The best order of 4 unequal ions in a quartic well

4 classical particles move on the x axis: 2 of kind A (charge q = 1, trap energy 0.25x⁴) and 2 of kind B (charge q = 2, trap energy 0.5x⁴). A pair at distance r adds qq′/r. Find the order in the ground state, and enclose its energy E₀.

Bounds, including the cost of other orders, are rounded outwards (lower ones down, upper ones up), and the closest rival's energy down and its slack up. Percentages come from the printed bounds.

In a fixed order each pair energy is convex in x′ − x, so it lies above its tangent at trial positions, a constant force qq′/r². The particles then decouple. With G the net force on one from the others, minimizing qx⁴/4 − Gx gives E ≥ E_trial − Σ [qx⁴/4 − Gx + ¾(G⁴/q)^(1/3)] for that whole order. Take BAAB at −1.25, −0.37, 0.37, 1.25. For each later particle, a row gives the distance, the pair energy and the force on that particle.
B₁ | 0.88, 2.2727, 2.58264 | 1.62, 1.2346, 0.76208 | 2.5, 1.6, 0.64
A₂ | 0.74, 1.3514, 1.82615 | 1.62, 1.2346, 0.76208
A₃ | 0.88, 2.2727, 2.58264
particle | G | qx³ | slack
B₁ | −3.98472 | −3.90625 | 0.00033
A₂ | −0.00559 | −0.05065 | 0.0034
A₃ | 0.00559 | 0.05065 | 0.0034
B₄ | 3.98472 | 3.90625 | 0.00033
The rows' pair energies sum to 5.1073 + 2.586 + 2.2727, and the trap adds 2.4508. The minimum for BAAB is therefore in [12.4093, 12.4168].

trial for BAAB | lower | upper | gap/E₀
equal spacing 0.8 from −1.2, matched to the equilibrium | 10.6 | 12.6 | 16%
equilibrium rounded to 0.1 | 12.03 | 12.46 | 3.5%
equilibrium rounded to 0.01 | 12.4093 | 12.4168 | 0.060%
equilibrium rounded to 0.001 | 12.41614 | 12.41634 | 0.0016%

The closest rival, ABAB, taken at −1.49, −0.64, 0.33, 1.24, has the unbalanced forces −0.03, 0.035, −0.024, 0.002, so it can't go below its energy less its slack, 12.523 − 0.002 = 12.521. Certifying all 4 orders (up to reflection) at their equilibria, in interval arithmetic, took under 0.01 s.
rank | order | spacings | E, at least
1 | BAAB | 0.89, 0.74, 0.89 | 12.41632
2 | ABAB | 0.85, 0.97, 0.91 | 12.523
3 | AABB | 0.67, 0.93, 1.14 | 12.663
4 | ABBA | 0.87, 1.22, 0.87 | 12.665
The first equilibrium's energy is at most 12.41633. So 12.41632 ≤ E₀ ≤ 12.41633, and the ground state is BAAB. Any inequivalent order costs at least 0.10 more, about 0.81% of E₀.